Casimir bounds for Fe₆Gd₆ as a sawtooth ring of 6 triangles

Sites 1, 3, 5, 7, 9, 11 are Fe³⁺ (s = 5/2); sites 2, 4, 6, 8, 10, 12 are Gd³⁺ (s = 7/2). H = Σ J Sᵢ·Sⱼ over 18 bonds (model values, cm⁻¹):
J = 10 on 1–3, 1–11, 3–5, 5–7, 7–9, 9–11
J = 2 on 1–2, 1–12, 2–3, 3–4, 4–5, 5–6, 6–7, 7–8, 8–9, 9–10, 10–11, 11–12
Bound E₀, the lowest of its 1.2×10¹⁰ energies, by splitting H into solvable pieces.

Bounds are rounded outwards (lower ones down, upper ones up). Gaps, the slack and its shares come from the printed numbers.

If H is a sum of pieces, E₀ is at least the sum of their lowest eigenvalues. S(A) sums the spins on the sites A, so S(A)² = Σ s(s+1) + 2Σ Sᵢ·Sⱼ. Two such spins of sizes a and b, coupled to c (written a ⊗ b → c), have S(A)·S(B) = [c(c+1) − a(a+1) − b(b+1)]/2. Images are under the 12 symmetries generated by (2 12)(3 11)(4 10)(5 9)(6 8) and (1 3)(4 12)(5 11)(6 10)(7 9).

Minimizing each bond, E₀ ≥ −12×2×(5/2)×(7/2 + 1) − 6×10×(5/2)×(5/2 + 1) = −795. That would need S₁·S(2,3,11,12) = −2×11.25 − 2×8.75 = −40, below its minimum −32.5.

A star is a site with some of its neighbours. A linear program shares the couplings among stars:
  2 S₁·S(2,3,11) ≥ −2×(5/2)×(17/2 + 1) = −47.5 [12 images]
  S₁·S(3,11) ≥ −(5/2)×(5 + 1) = −15; likewise S₃·S(1,5), S₅·S(3,7), S₇·S(5,9), S₉·S(7,11) and S₁₁·S(1,9)
Pairs in several pieces get their full J: 4×2 + 2×1 = 10 on 1–3 (and pairs equivalent by symmetry). So E₀ ≥ −12×47.5 − 6×15 = −660. No weights do better: ⟨Sᵢ·Sⱼ⟩ = −8.75 on 1–2, 1–12, 2–3, 3–4, 4–5, 5–6, 6–7, 7–8, 8–9, 9–10, 10–11, 11–12; −7.5 on 1–3, 1–11, 3–5, 5–7, 7–9, 9–11 obeys all such inequalities at this energy. But it makes S(1,2,3)² = 33.25 + 2×(−2×8.75 − 7.5) = −16.75, below its minimum 0.75.

Adding triangles:
  4 S₁·S(3,11) ≥ −4×(5/2)×(5 + 1) = −60; likewise S₃·S(1,5), S₅·S(3,7), S₇·S(5,9), S₉·S(7,11) and S₁₁·S(1,9)
  S(1,2,3)² ≥ (1/2)×(3/2) = 0.75; likewise S(1,11,12)², S(3,4,5)², S(5,6,7)², S(7,8,9)² and S(9,10,11)²
Pairs in several pieces get their full J: 2×4 + 2 = 10 on 1–3 (and pairs equivalent by symmetry). Subtract the squares' s(s+1) terms, 12×8.75 + 6×15.75 = 199.5. So E₀ ≥ −6×60 + 6×0.75 − 199.5 = −555.

S(A)², S(B)² and S(A)·S(B) commute, so mixed pieces are solvable too, bonded or not:
  2.75 S₁·S(3,11) ≥ −2.75×(5/2)×(5 + 1) = −41.25; likewise S₃·S(1,5), S₅·S(3,7), S₇·S(5,9), S₉·S(7,11) and S₁₁·S(1,9)
  2 S₂·S(1,3) + 2.25 S(1,3)² is least at 7/2 ⊗ 2 → 3/2: 2×(−9) + 2.25×6 = −4.5 [6 images]
Pairs in several pieces get their full J: 4.5 + 2×2.75 = 10 on 1–3 (and pairs equivalent by symmetry). Subtract the squares' s(s+1) terms, 27×8.75 = 236.25. So E₀ ≥ −6×41.25 − 6×4.5 − 236.25 = −510.75.

Any state's mean energy bounds E₀ from above. A collinear state with 3, 7, 11 down frustrates 1–2, 1–12, 4–5, 5–6, 8–9, 9–10 and gives −6×62.5 − 6×17.5 + 6×17.5 = −375. In a coupled state Sᵢ acts as gᵢS(A) (projection theorem), with g = 1 at first. Joining A to B adds the energy K times the product S(A)·S(B), where K = Σ J gᵢgⱼ over the bonds between them:
  Align S(1,5,9) to 15/2: g = 1/3.
  Align S(2,4,6,8,10,12) to 21: g = 1/6.
  Align S(3,7,11) to 15/2: g = 1/3.
  S(1,5,9) with S(3,7,11), 15/2 ⊗ 15/2 → 2: product (6 − 63.75 − 63.75)/2 = −60.75, K = 6×10×(1/3)×(1/3) = 20/3, energy −405; g scales by 1/2 and 1/2.
  S(1,3,5,7,9,11) with S(2,4,6,8,10,12), 2 ⊗ 21 → 19: product (380 − 6 − 462)/2 = −44, K = 12×2×(1/6)×(1/6) = 2/3, energy −88/3.
So E₀ ≤ −405 − 88/3 = −1303/3, with S = 19.

method | certified E₀ | relative gap to −449.66
18 bonds | ≥ −795.00 | 77%
+ 72 stars | ≥ −660.00 | 47%
+ 6 triangles | ≥ −555.00 | 23%
12 pieces as above | ≥ −510.75 | 14%
SDP, ⟨O†O⟩ ≥ 0 for O linear in the spins (9 moments, <0.1 s) | ≥ −543.91 | 21%
SDP, O quadratic (223 moments, 0.2 s) | ≥ −458.07 | 1.9%
collinear | ≤ −375.00 | 17%
coupled | ≤ −434.33 | 3.4%
matrix-product state (80 multiplets kept, S = 19, 8 s) | ≤ −449.66 | 0

Uncertified ⟨Sᵢ·Sⱼ⟩, averaged over images, in the matrix-product state (coupled state in brackets): −1.34 (−1.22) on 1–2, −6.96 (−6.75) on 1–3. The last split's slack, −449.66 + 510.75 = 61.09, divides among its pieces by how far their means in that state (from unrounded correlations) exceed their minima:
piece | mean | minimum | share with images
2 S₂·S(1,3) + 2.25 S(1,3)² | 2.7 | −4.5 | 71%
2.75 S₁·S(3,11) | −38.27 | −41.25 | 29%